Effective mass along ∇z from the ground state's density, in a tetragonal lattice with space group P4₂/m

In the infinite continuum, H = −∇² + (∇²√ρ)/√ρ has ground state √ρ, where

ρ = 1 − 0.2 C₁ + 0.25 C₂ + 0.7 C₃
C₁ = cos x + cos y
C₂ = cos x cos z − cos y cos z
C₃ = sin x sin y cos z

The coordinates are the phases of the reciprocal basis vectors, in which ∇² = ∂x² + ∂y² + 0.75∂z². For small k along ∇z the lowest band is φ|k|². Bound φ = m/m*, which is also a mean-field condensate's superfluid fraction at this density.

Bounds are rounded outwards (lower ones down, upper ones up). Percentages come from the printed numbers.

For periodic u, the state √ρ exp(iκ(z + u)) has energy κ²J, where J = ⟨ρ|∇(z + u)|²⟩ is a mean over the cell. The best u is exact to order κ², so φ = min J/0.75. Subdividing the cell proves 0.16 ≤ ρ ≤ 1.84, so φ ≥ 0.16. By Cauchy–Schwarz, any conserved current also gives a lower bound. A uniform one gives φ ≥ 1/⟨1/ρ⟩ ≥ 0.83, and straight streamlines (Leggett) the mean of each line's harmonic mean, φ ≥ 0.89. At fixed z, ρ averages to 1, so no u(z) improves on φ ≤ 1.

Any u has a residual r = ∇·ρ∇(z + u), and correcting it would lower J by exactly ⟨r (−∇·ρ∇)⁻¹ r⟩. Replacing ρ there by its extremes puts the minimum between J − R/0.16 and J − R/1.84, where R = ⟨r (−∇²)⁻¹ r⟩. These eleven waves are needed, with −∇²f = tf:

wave | t | mean square
f₁ = cos x sin z − cos y sin z | 1.75 | 1/2
f₂ = sin x sin y sin z | 2.75 | 1/8
f₃ = sin 2z | 3 | 1/2
f₄ = cos 2x sin z − cos 2y sin z | 4.75 | 1/2
f₅ = cos x cos y sin 2z | 5 | 1/8
f₆ = cos(2x + y) sin z − cos(x − 2y) sin z | 5.75 | 1/2
f₇ = cos(2x − y) sin z − cos(x + 2y) sin z | 5.75 | 1/2
f₈ = cos 2x sin 2z + cos 2y sin 2z | 7 | 1/2
f₉ = cos(2x + y) sin 2z + cos(x − 2y) sin 2z | 8 | 1/2
f₁₀ = cos(2x − y) sin 2z + cos(x + 2y) sin 2z | 8 | 1/2
f₁₁ = cos 2x cos 2y sin 2z | 11 | 1/8

∇z·∇C₁ = 0, ∇z·∇C₂ = −0.75 f₁ and ∇z·∇C₃ = −0.75 f₂. So u = 0 has r = −0.1875 f₁ − 0.525 f₂ and R = 0.1875²×(1/2)/1.75 + 0.525²×(1/8)/2.75 ≈ 0.02257, giving 0.811 ≤ φ ≤ 0.984, which gains nothing from below. Next vary u in f₁ and f₂.

−∇·(C₁∇f₁) = (11/8) f₄
−∇·(C₂∇f₁) = (3/4) f₃ − (5/2) f₅ + (7/8) f₈
−∇·(C₃∇f₁) = −(7/16) f₉ + (7/16) f₁₀
−∇·(C₁∇f₂) = −(15/16) f₆ + (15/16) f₇
−∇·(C₂∇f₂) = −(9/16) f₉ + (9/16) f₁₀
−∇·(C₃∇f₂) = (3/16) f₃ − (7/16) f₈ + (11/16) f₁₁

With coefficients c₁ and c₂, J = 0.75 + 0.1875 c₁ + 0.13125 c₂ + 0.875 c₁² + 0.34375 c₂². Near its minimum, u = −0.11 f₁ − 0.19 f₂ has J ≈ 0.7274 and
r = 0.005 f₁ − 0.0025 f₂ + 0.0455625 f₃ − 0.03025 f₄ − 0.06875 f₅ + 0.035625 f₆ − 0.035625 f₇ − 0.034125 f₈ − 0.06040625 f₉ + 0.06040625 f₁₀ + 0.0914375 f₁₁.
Then R ≈ 0.00142 (its largest parts being 24% from f₃, 16% from f₉ and 16% from f₁₀), so 0.958 ≤ φ ≤ 0.969. The best u has the symmetry of ∇z·∇ρ, and all such waves up to a cutoff give:

symmetrized waves in u | J/0.75 ≤ | φ ≥ | φ ≤ | width/(1 − φ) | time
2 with t ≤ 2.75 | 0.970 | 0.958 | 0.969 | 34% | 0.9 ms
5 with t ≤ 4.75 | 0.9693 | 0.9608 | 0.9686 | 24% | 0.7 ms
12 with t ≤ 8 | 0.9680 | 0.9662 | 0.9679 | 5.2% | 0.8 ms
28 with t ≤ 13.75 | 0.96771 | 0.96727 | 0.96767 | 1.2% | 0.9 ms
64 with t ≤ 23.75 | 0.967612 | 0.967560 | 0.967607 | 0.15% | 1 ms
145 with t ≤ 40.75 | 0.9675989 | 0.9675946 | 0.9675985 | 0.012% | 3 ms
319 with t ≤ 68 | 0.96759772 | 0.96759745 | 0.96759770 | 0.00077% | 7 ms

So 1.03348736 ≤ m*/m ≤ 1.03348764. Second order in ρ − 1 gives 1 − 0.02257/0.75, which is provably too high, by about 7.1% of 1 − φ. Along ∇x, φ lies in [0.9439, 0.9440], so that direction is heavier.

Changing the modulation gives:

ρ | second order | certified φ
1 − 0.1 C₁ + 0.125 C₂ + 0.35 C₃ | 0.9925 | [0.9923, 0.9924]
1 + 0.25 C₂ + 0.7 C₃ | 0.9699 | [0.9681, 0.9682]
1 − 0.2 C₁ + 0.7 C₃ | 0.9833 | [0.9822, 0.9823]
1 − 0.2 C₁ + 0.25 C₂ | 0.9866 | [0.9861, 0.9862]